Ground-state energy of soft matter in the plane with the contact repulsion max(0, 1 − r/2.1)^(3/2)

Identical classical particles lie in the plane at mean density 1, with the pair energy v(r) = max(0, 1 − r/2.1)^(3/2). They may coincide. Bound e₀, the infimum of the energy per particle e over all periodic configurations, with any cell and any number of particles in it.

Bounds are rounded outwards (lower ones down, upper ones up). Unless stated otherwise, gaps come from the printed bounds, and shares of the gap are rounded so that they add up.

Poisson summation gives, for any smooth and rapidly falling radial h,
e = [ĥ(0) − h(0)]/2 + ½ Σ n (v − h)(r) + ½ Σ m ĥ(k),
where n is the mean number of partners at distance r, m ≥ 0 is the Bragg intensity at |k| > 0 (1 for each reciprocal vector of a lattice), and transforms use exp(−2πik·x). The first term is Cohn and Kumar's bound if h ≤ v and ĥ ≥ 0. Numerically v̂(0) = 3.1667, and v̂ stays above −10⁻⁵ up to k = 4.

The best trial crystal from a wider scan, and four of its rivals, with each pair on a site costing v(0) = 1. Both v and e use the unrounded r, and e covers all shells, with the tail bounded.
crystal | per site | first three r (n) on other sites | v(r) | e, at most
centred rectangular (b/a = 1.4) | 1 | 1.028 (4), 1.195 (2), 1.673 (2) | 0.365, 0.283, 0.0916 | 1.13750
triangular | 1 | 1.075 (6), 1.861 (6), 2.149 (6) | 0.341, 0.0383, 0 | 1.1387
square | 1 | 1 (4), 1.414 (4), 2 (4) | 0.379, 0.187, 0.0104 | 1.1523
honeycomb | 2 | 1.241 (6), 2.149 (12), 2.482 (6) | 0.262, 0, 0 | 1.286
square | 2 | 1.414 (8), 2 (8), 2.828 (8) | 0.187, 0.0104, 0 | 1.289
Thick alternating slabs of two crystals do better: centred rectangular (b/a = 1.6) with 1 per site (volume 0.99 per particle, e ≤ 1.15242) and centred rectangular (b/a = 1.4) with 1 per site (volume 1.01 per particle, e ≤ 1.12150). The lever rule gives them 1/2 and 1/2 of the particles, so e₀ ≤ 1.13696.

A certificate of degree 3. With x = 0.5πr² and y = πk²/0.5, the transform takes x, x², x³ times e⁻ˣ to 1 − y, 2 − 4y + y², 6 − 18y + 9y² − y³ times 0.5^(−1) e⁻ʸ. So
h = (0.929 − 0.261x + 0.66x² − 0.0931x³) e⁻ˣ has
ĥ = 0.5^(−1) (1.4294 − 0.7032y − 0.1779y² + 0.0931y³) e⁻ʸ.
Interval arithmetic proves h ≤ v and ĥ ≥ 0. It's nearly tight at r = 0.22 (v = 0.8470, h = 0.8461), r = 2.1 (v = 0, h = −0.0001525) and k = 0.61 (ĥ = 0.00052). With ĥ(0) = 2.8588 it gives e₀ ≥ 0.96.

Higher degrees, verified in the same way, with the best of five widths. Gaps are relative to the correlation energy, 0.4464, by which the upper bound undercuts the 1.5834 of uncorrelated particles. The shells (uncertified) are the first with a weight over 0.001 in the relaxed optimum, the cheapest n, m ≥ 0 that obey Poisson's formula to that degree. No configuration need have them.
degree | x/πr² | r (n) | k (m) | lower bound | gap | seconds (for that width)
3 | 0.5 | 0.219 (2.28), 2.096 (38.1) | 0.613 (6.14) | 0.969 | 38% | 0.06
7 | 0.8 | 1.053 (5.35), 1.495 (2.09), 2.076 (11.6) | 0.584 (0.0098), 1.06 (5.5) | 1.1094 | 6.2% | 0.07
15 | 0.8 | 1.008 (3.19), 1.178 (2.84), 1.592 (1.59) | 1.048 (5.25), 1.512 (2.2) | 1.1200 | 3.8% | 0.1
27 | 1 | 0.989 (2.37), 1.146 (3.6), 1.593 (1.67) | 1.049 (5.28), 1.512 (2.07) | 1.1201 | 3.8% | 0.3
41 | 0.8 | 0.991 (2.42), 1.148 (3.55), 1.593 (1.66) | 1.049 (5.28), 1.512 (2.08) | 1.1201 | 3.8% | 0.5
So 1.1201 ≤ e₀ ≤ 1.13696.

The gap, from unrounded values, shell by shell in the best trial state (within a slab, m is multiplied by its density):
crystal, per site | shell | n or m | share of gap
centred rectangular, 1 | r = 1.049 | 4 | under 0.1%
centred rectangular, 1 | r = 1.112 | 2 | under 0.1%
centred rectangular, 1 | k = 1.06 | 4.04 | 0.7%
centred rectangular, 1 | k = 1.124 | 2.02 | 12.2%
centred rectangular, 1 | r = 1.033 | 4 | under 0.1%
centred rectangular, 1 | r = 1.201 | 2 | under 0.1%
centred rectangular, 1 | k = 1.023 | 3.96 | 4.3%
centred rectangular, 1 | k = 1.189 | 1.98 | 27.6%
The density difference between the slabs, which is intensity near k = 0, supplies 0.9%. Farther shells supply 54.3%.

The last h also proves e₀ ≥ 1.5659ρ − 0.4458 at every density ρ.

The relaxed optimum ignores that particles are indivisible. Its shells, unrounded, give the count X in a random disc of area 3.5 the variance 0.111, but an integer with that mean has at least 0.25. Averaging (X − 3)(X − 4) ≥ 0 gives Yamada's condition Σ n γ(r) ≥ 9, where γ is the overlap of two such windows, which ends at r = 2.111. So h + λγ ≤ v adds 4.5λ to the bound. With λ ≈ 0.23 and a new h of degree 41, 1.13429 ≤ e₀ ≤ 1.13696, which closes 84% of the gap. The first shells move to r (n) = 1.046 (5.35), 1.218 (0.13), 1.583 (1.49), 1.969 (9.41).